A two-dimensional donor in a disc with a magnetic field: local-energy bounds

In effective atomic units, H = ½(−i∇ + A)² − 2/r acts in the 2D continuum region r < 6, with ψ = 0 at r = 6. The vector potential A_φ = 0.125r describes a uniform field B = 0.25. States go as e^(imφ). Bound E, the second level with m = −2, from both sides. Levels are counted within that sector.

Bounds, including intermediate ones, are rounded outwards (lower ones down, upper ones up). Gaps and shortfalls come from the printed numbers.

Here ½(m/r + A_φ)² = 2/r² − 0.25 + 0.0078125r². The terms −0.25 + 0.0078125r² are at least −0.25. Removing the wall at r = 6 lowers every level, to the Coulomb level n = 2 + 3/2 = 7/2, so E ≥ −2²/(2·3.5²) − 0.25 ≥ −0.4133. A share 0.57 of the kinetic energy holds −2/r above its level n = 5/2, −0.32/0.57. The other 0.43 sees the empty cavity, whose second level exceeds 0.984, so E ≥ 0.43·0.984 − 0.32/0.57 − 0.25 ≥ −0.3883. The tangent 2/r ≤ (55/32)/r² + 32/55 turns the empty cavity's Bessel order 2 into 3/4. That function's second positive zero exceeds 6.652, so E ≥ 6.652²/72 − 32/55 − 0.25 ≥ −0.2173.

Put r = 6x and write the radial function as r² f(x). On 0 < x < 1,
  Hf = [−4x f″ − 20f′ − (96 + 72x − 81x³)f]/(288x).
The boundary condition is f(1) = 0. Any such f with one simple node and a bounded local energy e = Hf/f is the second eigenfunction of H − e, with eigenvalue 0, so E lies between the extremes of e. The node is put at x = 1/2. For e to stay finite, f needs f′(0) = −(24/5)f(0) (the cusp), f″(1) = −5f′(1) and f″(1/2) = −10f′(1/2).

The simplest choice is f = 155 − 744x + 1285x² − 980x³ + 300x⁴ − 16x⁵ = (1 − x)(1 − 2x)(155 − 279x + 138x² − 8x³). Then e = (−472 + 2760x + 1129x² − 7341x³ + 3726x⁴ − 216x⁵)/(14880 − 26784x + 13248x² − 768x³), which is least at x = 1 and greatest near x = 0.68, so −0.71875 ≤ E ≤ 0.151.

Degree 6 allows:
  f = (1 − x)(1 − 2x)(130 − 234x + 93x² + 47x³ − 30x⁴) = 130 − 624x + 1055x² − 700x³ + 15x⁴ + 184x⁵ − 60x⁶,
  f′ = −624 + 2110x − 2100x² + 60x³ + 920x⁴ − 360x⁵,
  f″ = 2110 − 4200x + 180x² + 3680x³ − 1800x⁴,
  288x·Hf = −96x + 2448x² − 150x³ − 34704x⁴ + 81111x⁵ − 64188x⁶ + 5535x⁷ + 14904x⁸ − 4860x⁹,
  e = (−32 + 720x + 2174x² − 6486x³ + 3231x⁴ + 1269x⁵ − 810x⁶)/(12480 − 22464x + 8928x² + 4512x³ − 2880x⁴).
Expand both polynomials in x^j(1 − x)^(6 − j):
j | numerator | denominator | ratio
0 | −32 | 12480 | −0.003
1 | 528 | 52416 | 0.010
2 | 5294 | 83808 | 0.063
3 | 8770 | 65184 | 0.135
4 | 3537 | 26784 | 0.132
5 | 377 | 6048 | 0.062
6 | 66 | 576 | 0.115
The denominators are positive, so f has no other zero and e is a weighted mean of the ratios. Rows 0 and 3 prove −0.003 ≤ E ≤ 0.135.

The next level in the sector is Δ ≈ 0.798 higher. Polynomials that share a numerical solution's node, near x = 0.4890, are fitted to flatten e about its energy. Checked exactly, they give:
degree | lower | upper | gap/Δ | seconds
7 | 0.064 | 0.087 | 0.029 | 0.01
9 | 0.07361 | 0.07386 | 3.1e-4 | 0.02
11 | 0.073716 | 0.073734 | 2.3e-5 | 0.03
13 | 0.07372455 | 0.07372530 | 9.4e-7 | 0.04

At E ≈ 0.07372 the eigenfunction's series begins 1 − 4.8x + 7.66x² − 3.42x³ − 2.38x⁴ + 0.881x⁵, and f/130 begins 1 − 4.8x + 8.12x² − 5.38x³ + 0.115x⁴ + 1.42x⁵. The printed f of degree 6 has ⟨r⟩ ≈ 3.314, against 3.341 for the eigenfunction (both uncertified). Its bounds are 0.17 Δ apart, while its mean energy is only 6.1e-4 Δ below E (from unrounded values). With the node held at 1/2, the fit of degree 13 gives only 0.023 ≤ E ≤ 0.109, a gap of 0.11 Δ. The comparison bounds fall short of the best upper bound by 0.61 Δ (free atom), 0.58 Δ (shared kinetic energy) and 0.36 Δ (inverse-square tangent).

Local-energy bounds on the same level with ∂ψ/∂r = −σψ at r = 6:
σ | lower | upper
0 | −0.18433 | −0.18432
0.2 | −0.13965 | −0.13964
2 | 0.00248 | 0.00249
∞ (ψ = 0) | 0.07372 | 0.07373
The level crosses zero between σ = 0.2 and 2.